Which operators carry a lower bound: the π electrons of the molecule B=C(C)N=CC with its C2–C3 bond stretched to 2.45 Å

The molecule C₄H₈BN (SMILES B=C(C)N=CC, with its heavy atoms numbered from the left), with its C2–C3 bond stretched from 1.52 to 2.45 Å. Bond lengths in Å: B–C2 1.41; N–C5 1.27. We keep 4 electrons in 4 atom-centred combinations of RHF/6-31G orbitals, and freeze the other 40. They are 1 = p(B), 2 = p(C2), 3 = p(N), 4 = p(C5).

Let a_p and b_p remove an up and a down electron from orbital p, and E_pq = a_p†a_q + b_p†b_q. Then H = Σ h_pq E_pq + ½ Σ (pq|rs) (E_pq E_rs − δ_qr E_ps) is defined by these rounded integrals, with h_pq = h_qp and (pq|rs) = (qp|rs) = (rs|pq). Any others are set to zero. That can drop small repulsion integrals, apart from their mean field, which we add to h. With that and the rounding, this H is only a model of the active space. Energies are in millihartree.
h11 = −915, h22 = −1213, h33 = −1360, h44 = −1104, h12 = −129, h13 = 3, h14 = 3, h23 = −129, h24 = 2, h34 = −160
(11|11) = 489, (11|22) = 303, (11|33) = 197, (11|44) = 176, (22|22) = 630, (22|33) = 331, (22|44) = 212, (33|33) = 740, (33|44) = 351, (44|44) = 613
(12|12) = 5, (23|23) = 3, (34|34) = 6
(11|12) = −6, (11|13) = 2, (11|23) = −3, (22|12) = −13, (22|13) = 2, (22|23) = −5, (22|24) = 2, (22|34) = −2, (33|12) = −4, (33|13) = 5, (33|23) = −9, (33|24) = 4, (33|34) = −16, (44|14) = 3, (44|23) = −2, (44|24) = 3, (44|34) = −10

E₀ is the lowest energy of this finite-basis H for 4 electrons with total spin 0. ⟨H⟩ is linear in the moments γ_pq = ⟨E_pq⟩ and Γ(pq|rs) = ⟨E_pq E_rs⟩ − δ_qr γ_ps, the spin-free one- and two-electron reduced density matrices (RDMs). As H is real, we can take the state to be real, with γ_pq = γ_qp and Γ(pq|rs) = Γ(rs|pq) = Γ(qp|sr). Minimizing ⟨H⟩ over all values of the moments that meet a chosen set of necessary conditions is a semidefinite program, and gives a lower bound (the variational 2-RDM method, or bootstrap).

Our operators are the excitations E_pq, the triplet excitations M_pq = √6 b_p†a_q, the singlet pairs S_pq = b_q a_p + b_p a_q, the triplet pairs T_pq = √6 a_q a_p, the hole pairs S† and T†, and c_p = √2 a_p and c†. The square roots only clear fractions. Averaging a state over all directions of its spin leaves γ and Γ unchanged, so we always do so, for trial states too. Then γ and Γ determine the averages of our operators' products. Normal ordering gives
⟨E_pq†E_rs⟩ = δ_pr γ_qs + Γ(qp|rs)
⟨M_pq†M_rs⟩ = 3δ_pr γ_qs − Γ(qp|rs) − 2Γ(qs|rp)
⟨S_pq†S_rs⟩ = Γ(pr|qs) + Γ(ps|qr)
⟨T_pq†T_rs⟩ = Γ(pr|qs) − Γ(ps|qr)
For holes, add 2δ_pq w_rs + 2δ_rs w_pq − δ_ps w_rq − δ_rq w_ps to each Γ(pq|rs), where w = δ − γ.

The N-representability conditions that we impose are:
- Sum rules, two for the number of electrons and one for the total spin: R = Σ γ_pp − 4, R_pq = Σ_r Γ(pq|rr) − 3γ_pq and V_pq = Σ_r Γ(pr|rq) are zero.
- Box bounds: 0 ≤ γ_pp ≤ 2, 0 ≤ Γ(pp|qq) ≤ 4, and any other γ is within ±1 and Γ within ±2.
- ⟨A†A⟩ ≥ 0 for each single operator A above.
- The square O†O has ⟨O†O⟩ ≥ 0 for every real combination O of the operators in a chosen basis, so that their moment matrix ⟨A†B⟩ is positive semidefinite. It has a block for each type of operator, and the constant 1 counts as type E. Complete blocks give the P (S, T), Q (S†, T†) and G (E, M) conditions.

This H is small enough to diagonalize, so we do that first. To make a trial state, we take the main kets of the exact lowest state, and optimize and round their amplitudes. This trial state, which we don't normalize, gives an upper bound. In its kets, pq creates the singlet pair a_p†b_q† + a_q†b_p†, and pp creates a_p†b_p†.
ψ = 50|12 34⟩ + 44|22 34⟩ + 41|12 33⟩ + 32|12 44⟩ + 30|11 34⟩ + 30|22 44⟩ + 28|22 33⟩ + 26|11 33⟩ − 20|14 33⟩ − 16|14 22⟩ − 16|24 33⟩ + 15|11 44⟩ + 13|23 44⟩ + 12|13 44⟩ − 11|13 22⟩ − 11|14 23⟩ + 8|11 23⟩ + 8|11 24⟩ + 3|33 44⟩
Its energy is U ≈ −3475.847, and its correlation energy, counted from the determinant of its most occupied natural orbitals, is 55. The orbitals hold 0.88, 1.09, 1.08 and 0.95 electrons. By the gap we mean U minus the lower bound, and by a gain or loss a rise or fall of the lower bound. We also use E₀ to judge our progress and decide when to stop.

We start with all 73 operators in the basis. The bound is then −3478.582, and the gap is 2.735. Adding the T1 and T2 conditions as well, ⟨O†O + OO†⟩ ≥ 0 for every cubic O, would leave 0.220. The question is which of our operators the bound needs, if we let the gap grow to a limit of about 16. Choices are made before rounding, and ties or very near ties are broken arbitrarily. Gains, losses and computed bounds follow from the rounded gaps, so a very small gain or loss shows as zero. Moments, matrix entries, weights and other diagnostics are each rounded from unrounded values, so they can disagree in the last digits, or show as zero when small. Numbers are computed in floating point unless they are called proved. Proved bounds are rounded outwards, and the windows between them come from the printed numbers, as do percentages. By the minimizer we mean the optimal moments, taken near their analytic centre if they aren't unique.

Leaving aside the smallest blocks:
block | operators | gap without it | gap with no other block
E | 17 | 29.72 | 57.5
M | 16 | 5.70 | 161.5
S | 10 | 3.38 | 507
S† | 10 | 3.29 | 623
T | 6 | 2.735 | 660
T† | 6 | 2.735 | 660

The dual solution is a certificate: it writes ⟨H⟩ as the bound plus nonnegative terms, such as weighted squares. A term's slack is its value in ψ, so the slacks add up to the gap and show where the bound, or ψ, falls short. In a tight certificate, an operator's square can therefore have a large weight only if the operator nearly annihilates ψ. A certificate's split into squares isn't unique, so squares that we quote in different places can come from different splits.

These are some of the certificate's main squares:
weight | operator | slack
388 | E11 + 0.75 E22 + 0.3 E33 − 2.04 + … | 0.45
106 | E33 + 0.71 E22 − 0.33 E34 − 1.72 + … | 0.15
52 | S33† − 0.29 S44† + 0.28 S34† + 0.25 S23† + … | 0.22
40 | S22 − 0.57 S12 − 0.35 S23 − 0.24 S11 + … | 0.16
35 | S33 − 0.71 S34 − 0.42 S23 + 0.1 S12 + … | 0.22
33 | M21 + 0.83 M11 − 0.38 M12 + 0.27 M33 + … | 0.18
24 | M43 − 0.67 M34 − 0.65 M44 + 0.45 M33 + … | 0.20
The operator E33 − 1.1 E34 takes an electron from the antibonding combination of p(N) and p(C5), φ3 − 1.1φ4 (where φ_p is orbital p), which holds only 0.16 electrons. So its square averages to only 0.36 in ψ, against 1.5 for E33 alone.
To see why S33† and S34† go together, note that S33†|12 44⟩ = −S34†|12 34⟩. These kets have amplitudes 32 and 50 in ψ, so they cancel in S33† + 0.64 S34†. Its square averages to 0.066 in ψ, against 0.52 for S33† alone.
The operator S22 − 1.1 S12 takes an electron from the antibonding combination of p(C2) and p(B), φ2 − 1.1φ1, which holds only 0.12 electrons. So its square averages to only 0.20 in ψ, against 0.86 for S22 alone.

Losses from leaving out sum rules instead: the R_pp → 0.000; the other R_pq → 0.000; the spin rules → 0.192; all but R → 0.215.

We first remove the whole of blocks T†, c and c†, which leaves a gap of 2.735. We then try removing each operator in turn, and drop E44, M22, S11†, S13†, S14†, T13 and T24, which add little. That leaves a gap of 2.792. From here we remove one operator at a time. Removing an operator is like adding an infinite ε to its diagonal entry in the moment matrix. As ε grows, the bound falls at the rate Z, the operator's diagonal entry in the certificate's Gram matrix. But Z shrinks as other operators take over, at first over the range r = −Z/(dZ/dε). So Zr is a rough guide to the loss. It is usually too low, and far too low if the others can't take over fully. One extra solve gives Z and r for every operator, from the interior-point solver's Hessian on the central path at a barrier weight of gap/200. The first time, we try every removal by solving again. After that we try the four with the least Zr, five at random, and those that lost least when last tried. We take the one that loses least, and the tables show it with a random sample of the others that we tried.

With 52 operators left, the gap is 2.792. We try 52 removals, and show 9.
operator | Z | r | Zr | loss
E22 | 299 | 0.0030 | 0.90 | 2.89
E43 | 14 | 0.024 | 0.34 | 0.66
M24 | 1.5 | 0.065 | 0.10 | 0.116
M41 | 1.4 | 0.049 | 0.069 | 0.150
M43 | 25 | 0.0093 | 0.23 | 0.22
M44 | 18 | 0.0060 | 0.11 | 0.121
S11 | 19 | 0.0033 | 0.063 | 0.041
S13 | 10 | 0.019 | 0.19 | 0.29
S22 | 37 | 0.0074 | 0.27 | 0.29
We remove S11, which takes a singlet pair from p(B). That makes E11 matter more: its loss rises from 7.16 to 16.01.
The new minimizer has Γ(12|14) = −0.108 (−0.095 in ψ; coefficient 0 in ⟨H⟩) and Γ(11|11) = 0.1997 (0.2018 in ψ). For A = S11, B = S12, C = S24 and D = S33,
⟨A†A⟩ = 2Γ(11|11) = 0.3993
⟨A†B⟩ = 2Γ(11|12) = 0.6890, ⟨B†B⟩ = Γ(11|22) + Γ(12|21) = 1.2475
⟨A†C⟩ = 2Γ(12|14) = −0.2157, ⟨B†C⟩ = Γ(12|24) + Γ(14|22) = −0.2290, ⟨C†C⟩ = Γ(22|44) + Γ(24|42) = 0.437
⟨A†D⟩ = 2Γ(13|13) = −0.042, ⟨B†D⟩ = 2Γ(13|23) = −0.018, ⟨C†D⟩ = 2Γ(23|43) = 0.272, ⟨D†D⟩ = 2Γ(33|33) = 0.81
So O = A − 0.5B + 0.26C − 0.04D has ⟨O†O⟩ = −0.0026, against 0.0042 in ψ.

With 51 operators left, the gap is 2.833. We try 11 removals, and show 7.
operator | Z | r | Zr | loss
M32 | 1.5 | 0.049 | 0.074 | 0.106
S22 | 38 | 0.010 | 0.38 | 0.35
S24 | 5.7 | 0.016 | 0.091 | 0.19
S24† | 3.6 | 0.025 | 0.090 | 0.152
S33† | 54 | 0.011 | 0.59 | 0.56
S34† | 6.1 | 0.0060 | 0.037 | 0.045
S44† | 16 | 0.0061 | 0.10 | 0.17
We remove S34†, which puts a singlet pair into p(N) and p(C5).
The new minimizer has Γ(33|33) = 0.406 (0.419 in ψ) and γ23 = 0.349 (0.342 in ψ; coefficient −258 in ⟨H⟩, counting every term with this moment). For A = S33†, B = S34†, C = S23† and D = S22†,
⟨A†A⟩ = 4 − 4γ33 + 2Γ(33|33) = 0.4970
⟨A†B⟩ = −2γ34 + 2Γ(33|34) = −0.7513, ⟨B†B⟩ = 2 − γ33 − γ44 + Γ(33|44) + Γ(34|43) = 1.271
⟨A†C⟩ = −2γ23 + 2Γ(23|33) = −0.3011, ⟨B†C⟩ = −γ24 + Γ(23|34) + Γ(24|33) = 0.2242, ⟨C†C⟩ = 2 − γ22 − γ33 + Γ(22|33) + Γ(23|32) = 0.565
⟨A†D⟩ = 2Γ(23|23) = 0.076, ⟨B†D⟩ = 2Γ(23|24) = −0.007, ⟨C†D⟩ = −2γ23 + 2Γ(22|23) = −0.319, ⟨D†D⟩ = 4 − 4γ22 + 2Γ(22|22) = 0.51
So O = A + 0.5B + 0.4C + 0.1D has ⟨O†O⟩ = −0.0033, against 0.0040 in ψ.

With 50 operators left, the gap is 2.878. We try 14 removals, and show 5.
operator | Z | r | Zr | loss
M14 | 0.65 | 0.087 | 0.057 | 0.15
M32 | 1.7 | 0.054 | 0.092 | 0.12
S12 | 22 | 0.029 | 0.64 | 0.56
S14 | 0.78 | 0.054 | 0.042 | 0.061
S44 | 21 | 0.010 | 0.21 | 0.23
We remove S14, which takes a singlet pair from p(B) and p(C5).
The new minimizer has Γ(14|34) = −0.110 (−0.098 in ψ; coefficient 0 in ⟨H⟩) and Γ(44|44) = 0.2582 (0.2599 in ψ). For A = S44, B = S34, C = S13 and D = S14,
⟨A†A⟩ = 2Γ(44|44) = 0.51632
⟨A†B⟩ = 2Γ(34|44) = 0.78634, ⟨B†B⟩ = Γ(33|44) + Γ(34|43) = 1.3072
⟨A†C⟩ = 2Γ(14|34) = −0.2191, ⟨B†C⟩ = Γ(13|34) + Γ(14|33) = −0.1604, ⟨C†C⟩ = Γ(11|33) + Γ(13|31) = 0.393
⟨A†D⟩ = 2Γ(14|44) = −0.2925, ⟨B†D⟩ = Γ(13|44) + Γ(14|43) = −0.2458, ⟨C†D⟩ = Γ(11|34) + Γ(13|41) = 0.375, ⟨D†D⟩ = Γ(11|44) + Γ(14|41) = 0.607
So O = A − 0.55B + 0.2C + 0.13D has ⟨O†O⟩ = −0.0010, against 0.0053 in ψ.

Next we remove these, with the gap after each: M32 → 3.03; E24 → 3.12.

With 47 operators left, the gap is 3.12. We try 9 removals, and show 8.
operator | Z | r | Zr | loss
E14 | 0.71 | 0.070 | 0.050 | 0.12
E21 | 26 | 0.088 | 2.3 | 3.07
E33 | 134 | 0.0054 | 0.72 | 11.59
E41 | 1.9 | 0.073 | 0.14 | 0.39
M14 | 0.48 | 0.10 | 0.048 | 0.15
M21 | 25 | 0.027 | 0.68 | 6.99
M24 | 2.8 | 0.15 | 0.42 | 0.64
M41 | 0.68 | 0.087 | 0.059 | 0.12
We remove E14, which moves an electron from p(C5) to p(B).

With 46 operators left, the gap is 3.24. We try 10 removals, and show 6.
operator | Z | r | Zr | loss
M14 | 0.46 | 0.083 | 0.038 | 0.11
M41 | 1.0 | 0.086 | 0.086 | 0.26
M44 | 26 | 0.036 | 0.94 | 0.99
T12 | 5.7 | 0.010 | 0.057 | 0.16
T23 | 0.42 | 0.17 | 0.071 | 0.11
T34 | 2.4 | 0.022 | 0.053 | 0.16
We remove T23, which takes a triplet pair from p(C2) and p(N).
The new minimizer has Γ(14|23) = −0.069 (−0.084 in ψ; coefficient 0 in ⟨H⟩) and Γ(12|23) = 0.314 (0.281 in ψ; coefficient 0 in ⟨H⟩). For A = T12, B = T34, C = T14 and D = T23,
⟨A†A⟩ = Γ(11|22) − Γ(12|21) = 0.137
⟨A†B⟩ = Γ(13|24) − Γ(14|23) = 0.143, ⟨B†B⟩ = Γ(33|44) − Γ(34|43) = 0.241
⟨A†C⟩ = Γ(11|24) − Γ(12|41) = 0.343, ⟨B†C⟩ = Γ(13|44) − Γ(14|43) = 0.453, ⟨C†C⟩ = Γ(11|44) − Γ(14|41) = 0.96
⟨A†D⟩ = Γ(12|23) − Γ(13|22) = 0.419, ⟨B†D⟩ = Γ(23|34) − Γ(24|33) = 0.557, ⟨C†D⟩ = Γ(12|43) − Γ(13|42) = 1.00, ⟨D†D⟩ = Γ(22|33) − Γ(23|32) = 1.44
So O = A + 0.9B − 0.4C − 0.4D has ⟨O†O⟩ = −0.043, against 0.023 in ψ.

With 45 operators left, the gap is 3.35. We try 9 removals, and show 7.
operator | Z | r | Zr | loss
E11 | 411 | 0.036 | 15 | 24.34
M14 | 0.45 | 0.082 | 0.037 | 0.11
M31 | 2.4 | 0.15 | 0.36 | 0.55
M33 | 4.0 | 0.021 | 0.084 | 0.18
M43 | 28 | 0.048 | 1.3 | 1.76
T12 | 3.1 | 0.018 | 0.056 | 0.05
T34 | 1.4 | 0.038 | 0.053 | 0.05
We remove T12, which takes a triplet pair from p(B) and p(C2).
The new minimizer has Γ(14|23) = −0.053 (−0.084 in ψ; coefficient 0 in ⟨H⟩) and Γ(12|41) = −0.311 (−0.293 in ψ; coefficient 0 in ⟨H⟩). For A = T12, B = T34 and C = T14,
⟨A†A⟩ = Γ(11|22) − Γ(12|21) = 0.138
⟨A†B⟩ = Γ(13|24) − Γ(14|23) = 0.119, ⟨B†B⟩ = Γ(33|44) − Γ(34|43) = 0.243
⟨A†C⟩ = Γ(11|24) − Γ(12|41) = 0.346, ⟨B†C⟩ = Γ(13|44) − Γ(14|43) = 0.458, ⟨C†C⟩ = Γ(11|44) − Γ(14|41) = 0.96
So O = A + 0.9B − 0.8C has ⟨O†O⟩ = −0.050, against 0.061 in ψ.

Next we remove these, with the gap after each: T14 → 3.40; T34 → 3.40; M14 → 3.50.

With 41 operators left, the gap is 3.50. We try 13 removals, and show 8.
operator | Z | r | Zr | loss
E31 | 4.4 | 0.027 | 0.12 | 0.36
M13 | 0.69 | 0.11 | 0.076 | 0.31
M33 | 5.4 | 0.025 | 0.14 | 0.29
M41 | 0.93 | 0.060 | 0.056 | 0.22
M44 | 28 | 0.040 | 1.1 | 1.13
S23 | 10 | 0.080 | 0.80 | 0.98
S22† | 24 | 0.024 | 0.58 | 0.38
S24† | 7.9 | 0.094 | 0.74 | 0.85
We remove M41, which moves an electron from p(B) to p(C5) and flips its spin.

Next we remove E13, which leaves a gap of 3.94.

With 39 operators left, the gap is 3.94. We try 11 removals, and show 9.
operator | Z | r | Zr | loss
E41 | 2.4 | 0.060 | 0.14 | 11.51
M12 | 4.4 | 0.017 | 0.075 | 4.66
M13 | 0.26 | 0.14 | 0.036 | 0.12
M21 | 36 | 0.045 | 1.6 | 11.17
M44 | 35 | 0.091 | 3.2 | 3.81
S13 | 8.1 | 0.070 | 0.57 | 1.05
S22 | 58 | 0.036 | 2.1 | 2.69
S44 | 22 | 0.020 | 0.44 | 0.38
S12† | 8.2 | 0.15 | 1.2 | 1.11
We remove M13, which moves an electron from p(N) to p(B) and flips its spin.
The new minimizer has Γ(14|33) = −0.38 (−0.33 in ψ; coefficient 0 in ⟨H⟩) and Γ(13|33) = 0.018 (0.043 in ψ; coefficient 10 in ⟨H⟩). For A = M43, B = M33, C = M13 and D = M42,
⟨A†A⟩ = 3γ33 − 2Γ(33|44) − Γ(34|43) = 1.1621
⟨A†B⟩ = −3Γ(33|34) = −1.4109, ⟨B†B⟩ = 3γ33 − 3Γ(33|33) = 2.0258
⟨A†C⟩ = −Γ(13|34) − 2Γ(14|33) = 0.5769, ⟨B†C⟩ = −3Γ(13|33) = −0.0533, ⟨C†C⟩ = 3γ33 − 2Γ(11|33) − Γ(13|31) = 1.887
⟨A†D⟩ = 3γ23 − 2Γ(23|44) − Γ(24|43) = 0.603, ⟨B†D⟩ = −2Γ(23|34) − Γ(24|33) = −0.520, ⟨C†D⟩ = −Γ(13|24) − 2Γ(14|23) = 0.080, ⟨D†D⟩ = 3γ22 − 2Γ(22|44) − Γ(24|42) = 1.77
So O = A + 0.65B − 0.3C − 0.14D has ⟨O†O⟩ = −0.0045, against 0.055 in ψ.

With 38 operators left, the gap is 4.06. We try 18 removals, and show 9.
operator | Z | r | Zr | loss
E41 | 2.7 | 0.084 | 0.23 | 11.48
M33 | 11 | 0.087 | 1.0 | 3.27
M42 | 2.9 | 0.37 | 1.1 | 1.24
M44 | 36 | 0.10 | 3.6 | 3.85
S12 | 30 | 0.080 | 2.4 | 1.02
S13 | 9.1 | 0.081 | 0.74 | 1.04
S44 | 24 | 0.022 | 0.53 | 0.39
S22† | 28 | 0.069 | 1.9 | 1.52
S23† | 4.9 | 0.12 | 0.59 | 0.89
We remove S44, which takes a singlet pair from p(C5). That makes the constant matter more: its loss rises from 38.7 to 65.8.
The new minimizer has Γ(14|34) = −0.171 (−0.10 in ψ; coefficient 0 in ⟨H⟩), Γ(11|33) = 0.97, Γ(13|31) = −0.58, Γ(13|34) = 0.19, Γ(14|33) = −0.39, Γ(33|44) = 0.77, Γ(34|43) = 0.53, Γ(34|44) = 0.392 and Γ(44|44) = 0.252. For O = S44 + 0.5 S13 − 0.5 S34,
⟨O†O⟩ = 2Γ(44|44) + 0.25[Γ(11|33) + Γ(13|31)] + 0.25[Γ(33|44) + Γ(34|43)] + 2Γ(14|34) − 2Γ(34|44) − 0.5[Γ(13|34) + Γ(14|33)] = 0.504 + 0.098 + 0.325 − 0.342 − 0.784 + 0.100 = −0.099, against 0.035 in ψ.

With 37 operators left, the gap is 4.45. We try 15 removals, and show 6.
operator | Z | r | Zr | loss
E31 | 4.0 | 0.042 | 0.17 | 0.88
E42 | 5.3 | 0.046 | 0.24 | 1.31
S13 | 8.0 | 0.085 | 0.68 | 1.01
S33 | 18 | 0.023 | 0.41 | 1.20
S34 | 8.0 | 0.054 | 0.43 | 1.10
S24† | 6.1 | 0.091 | 0.56 | 0.84
We remove S24†, which puts a singlet pair into p(C2) and p(C5).
The new minimizer has Γ(33|33) = 0.399 (0.419 in ψ) and Γ(23|43) = 0.144 (0.135 in ψ; coefficient 0 in ⟨H⟩). For A = S33†, B = S24† and C = S44†,
⟨A†A⟩ = 4 − 4γ33 + 2Γ(33|33) = 0.478
⟨A†B⟩ = 2Γ(23|43) = 0.288, ⟨B†B⟩ = 2 − γ22 − γ44 + Γ(22|44) + Γ(24|42) = 0.378
⟨A†C⟩ = 2Γ(34|34) = 0.482, ⟨B†C⟩ = −2γ24 + 2Γ(24|44) = 0.043, ⟨C†C⟩ = 4 − 4γ44 + 2Γ(44|44) = 0.68
So O = A − 0.7B − 0.6C has ⟨O†O⟩ = −0.037, against 0.031 in ψ.

Next we remove S44†, which leaves a gap of 5.64.

With 35 operators left, the gap is 5.64. We try 10 removals, and show 8.
operator | Z | r | Zr | loss
E31 | 7.0 | 0.043 | 0.30 | 1.04
E41 | 3.6 | 0.068 | 0.24 | 11.54
M12 | 2.2 | 0.055 | 0.12 | 4.57
M23 | 2.4 | 0.27 | 0.65 | 2.53
M24 | 1.5 | 0.20 | 0.30 | 0.52
M42 | 0.93 | 0.37 | 0.34 | 0.45
S13 | 11 | 0.068 | 0.75 | 1.35
S33† | 2.0 | 0.50 | 1.0 | 2.59
We remove M42, which moves an electron from p(C2) to p(C5) and flips its spin.
The new minimizer has Γ(24|43) = −0.31 (−0.24 in ψ; coefficient 0 in ⟨H⟩) and γ23 = 0.370 (0.342 in ψ; coefficient −258 in ⟨H⟩). For A = M43, B = M44, C = M42 and D = M23,
⟨A†A⟩ = 3γ33 − 2Γ(33|44) − Γ(34|43) = 1.128
⟨A†B⟩ = 3γ34 − 3Γ(34|44) = 1.360, ⟨B†B⟩ = 3γ44 − 3Γ(44|44) = 2.126
⟨A†C⟩ = 3γ23 − 2Γ(23|44) − Γ(24|43) = 0.659, ⟨B†C⟩ = 3γ24 − 3Γ(24|44) = −0.081, ⟨C†C⟩ = 3γ22 − 2Γ(22|44) − Γ(24|42) = 1.79
⟨A†D⟩ = −Γ(23|34) − 2Γ(24|33) = 0.02, ⟨B†D⟩ = −Γ(23|44) − 2Γ(24|43) = 0.24, ⟨C†D⟩ = −3Γ(23|24) = 0.01, ⟨D†D⟩ = 3γ33 − 2Γ(22|33) − Γ(23|32) = 1.40
So O = A − 0.7B − 0.4C + 0.1D has ⟨O†O⟩ = −0.037, against 0.026 in ψ.

With 34 operators left, the gap is 6.09. We try 16 removals, and show 7.
operator | Z | r | Zr | loss
E31 | 9.1 | 0.057 | 0.52 | 2.72
M12 | 4.7 | 0.055 | 0.26 | 4.67
M21 | 53 | 0.22 | 12 | 17.77
M24 | 1.0 | 0.17 | 0.17 | 0.54
S13 | 10 | 0.071 | 0.71 | 1.52
S24 | 12 | 0.10 | 1.2 | 3.00
S34 | 7.7 | 0.10 | 0.77 | 1.60
We remove M24, which moves an electron from p(C5) to p(C2) and flips its spin. That makes the constant matter more: its loss rises from 89.4 to 126.9.

With 33 operators left, the gap is 6.63. We try 10 removals, and show 6.
operator | Z | r | Zr | loss
M11 | 23 | 0.81 | 19 | 17.85
M12 | 4.2 | 0.083 | 0.35 | 4.39
M43 | 14 | 0.16 | 2.2 | 16.67
M44 | 14 | 0.11 | 1.5 | 4.94
S33 | 13 | 0.055 | 0.72 | 1.34
S34 | 4.9 | 0.12 | 0.59 | 1.40
We remove S33, which takes a singlet pair from p(N). That makes E33 matter more: its loss rises from 88.8 to 139.8.

With 32 operators left, the gap is 7.97. We try 17 removals, and show 6.
operator | Z | r | Zr | loss
E23 | 12 | 1.0 | 12 | 19.98
E34 | 38 | 0.49 | 19 | 28.0
M12 | 4.8 | 0.12 | 0.58 | 4.94
M31 | 2.8 | 1.4 | 3.9 | 5.47
S12 | 34 | 0.55 | 19 | 2.69
S34 | 0.39 | 1.2 | 0.47 | 0.70
We remove S34, which takes a singlet pair from p(N) and p(C5).

With 31 operators left, the gap is 8.67. We try 9 removals, and show 6.
operator | Z | r | Zr | loss
1 | 2415 | 0.052 | 126 | 126.9
E12 | 4.1 | 0.30 | 1.2 | 5.10
E42 | 8.2 | 0.075 | 0.62 | 6.29
M12 | 5.7 | 0.10 | 0.57 | 4.33
M44 | 14 | 0.14 | 2.0 | 6.34
S13 | 3.5 | 0.11 | 0.39 | 0.96
We remove S13, which takes a singlet pair from p(B) and p(N).

Next we remove these, with the gap after each: S24 → 11.09; S12 → 13.69; S22 → 13.69; S23 → 13.69.

With 26 operators left, the gap is 13.69. We try 9 removals, and show 8.
operator | Z | r | Zr | loss
E12 | 9.5 | 0.47 | 4.5 | 10.97
E41 | 4.7 | 0.12 | 0.56 | 16.19
E42 | 11 | 0.069 | 0.76 | 6.43
M31 | 2.9 | 1.2 | 3.5 | 8.47
M33 | 10 | 0.077 | 0.77 | 1.65
M44 | 12 | 0.058 | 0.70 | 4.20
S12† | 2.2 | 0.54 | 1.2 | 3.15
S22† | 14 | 0.34 | 4.8 | 10.67
We remove M33, which flips the spin in p(N).

Every removal that we try now would take the gap past our limit, so we stop. A check of all the removals shows that the cheapest, of S12†, would raise it to 18.72. We end with these 25 operators, for which the bound is −3491.19 and the gap is 15.34:
Block E: all but E13, E14, E24 and E44
Block M: M11, M12, M21, M23, M31, M34, M43, M44
Block S†: S12†, S22†, S23†, S33†

Losses don't add. Two operators that can stand in for each other lose more together than the sum, and two that need each other lose less. We try a random 40 of the 224 pairs that share an orbital or a block. These are the three that lose most relative to the sum, the two that lose least, and three more at random:
A | B | without A | without B | without both
E11 | E22 | 285 | 237.4 | 424
E21 | M12 | 35.4 | 10.09 | 131.5
E22 | E31 | 237.4 | 12.84 | 259.2
E32 | E34 | 71.2 | 42.8 | 133.8
E34 | M43 | 42.8 | 20.1 | 159.2
E41 | E43 | 15.9 | 25.3 | 43.0
E43 | M34 | 25.3 | 23.8 | 156.0
M11 | M21 | 21.4 | 23.6 | 26.0

For comparison, a greedy search upwards from an empty basis picks these, with the gap after each: E21, E22 and E44 → 838; E11 → 694; E33, E34 and E43 → 493; E23 and E32 → 273.3; E12 → 181.8; E31 → 158.5; E13 → 96.8; E24 → 77.7; E14 → 63.9; S11†, S12† and S22† → 46.1; S33, S34 and S44 → 25.81; E42 → 20.85; E41 → 19.35; S11, S12 and S22 → 14.67.

For a proof in whole numbers, we take the conditions that we chose, and leave out operators or split blocks wherever that loses little. We then search for whole numbers near their sum-of-squares certificate for 10⟨H⟩, by lattice reduction and simulated annealing, having found nothing good enough for 2⟨H⟩ or 4⟨H⟩. Each Gram matrix Z below is given by its lower triangle. It is positive semidefinite, since in Gaussian elimination every pivot is positive, and so Σ Z_AB ⟨A†B⟩ ≥ 0.

1: 26389
E11: −9826 4646
E22: −9867 3620 4566
E33: −7242 1637 2164 3594
E34: 2890 −772 −910 −1270 461
E21: −324 561 −315 −101 11 398
E32: −1360 879 661 −212 23 101 398
E31: −137 171 51 18 −19 59 −116 334
E43: −2390 649 758 1021 −369 −9 4 −6 304
E23: 1577 −707 −950 −57 59 99 −185 −38 −50 267
E12: 648 −491 −107 1 23 −176 −121 −39 −22 16 106
E42: 54 −19 −10 −11 0 0 43 28 −2 0 −21 79
E41: 70 −30 −9 −5 0 −11 −22 61 −2 0 0 4 26
Pivots: 26389, 987, 874, 55, 2.2, 2.5, 47, 37, 0.87, 1.2, 0.26, 0.88, 0.004

M21: 355
M11: 235 230
M44: 56 83 227
M34: 16 37 207 203
M12: −67 −133 4 34 144
M43: −20 −28 −144 −133 −27 98
M31: 101 61 10 2 −13 −2 30
M23: 41 −3 17 21 39 −16 14 22
Pivots: 355, 74, 190, 6.4, 0.50, 0.27, 0.16, 0.27

S22†: 143
S23†: 103 76
S33†: 100 73 71
S12†: 58 41 40 24
Pivots: 143, 1.8, 0.55, 0.11

Sum rules: −1868 R − 1715 R11 + 120 R12 + 20 R13 + 18 R14 − 1521 R22 − 6 R23 + 38 R24 + 471 R33 + 264 R34 + 3641 R44 + 203 V11 + 232 V12 + 44 V13 + 42 V14 − 182 V22 + 72 V23 + 22 V24 − 507 V33 − 86 V34 + 103 V44
Subtract the averages of all these from 10⟨H⟩. For example, these coefficients of 10⟨H⟩ split as follows:
γ12: −2580 = −1188 (E) − 798 (M) − 232 (S†) − 360 (sum rules) − 2 (remainder)
γ23: −2580 = −1894 (E) − 704 (S†) + 18 (sum rules)
γ34: −3200 = −1540 (E) − 864 (M) − 792 (sum rules) − 4 (remainder)
Γ(11|12): −120 = 140 (E) − 612 (M) + 352 (sum rules)
Γ(12|22): −260 = −844 (E) + 232 (S†) + 352 (sum rules)
Γ(12|33): −80 = −200 (E) + 120 (sum rules)
Γ(22|34): −40 = −304 (E) + 264 (sum rules)
Γ(23|33): −180 = −538 (E) + 292 (S†) + 66 (sum rules)
Γ(33|34): −320 = −498 (E) + 178 (sum rules)
Γ(34|44): −200 = −378 (M) + 178 (sum rules)
The remainder is −34917 − 2γ12 − 4γ34 + Γ(11|11) + Γ(22|22) + 2Γ(44|44), which by the box bounds is at least −34923.
So E₀ ≥ −34923/10. The computed bound was −3491.19, so this shorter proof gives up 1.11.

With the trial state, we have proved −3492.30 ≤ E₀ ≤ −3475.84, a window of 16.46, or 30% of ψ's correlation energy. Our earlier diagonalization gave E₀ ≈ −3476.07, so the lower bound is off by 16.23 and the upper by 0.23.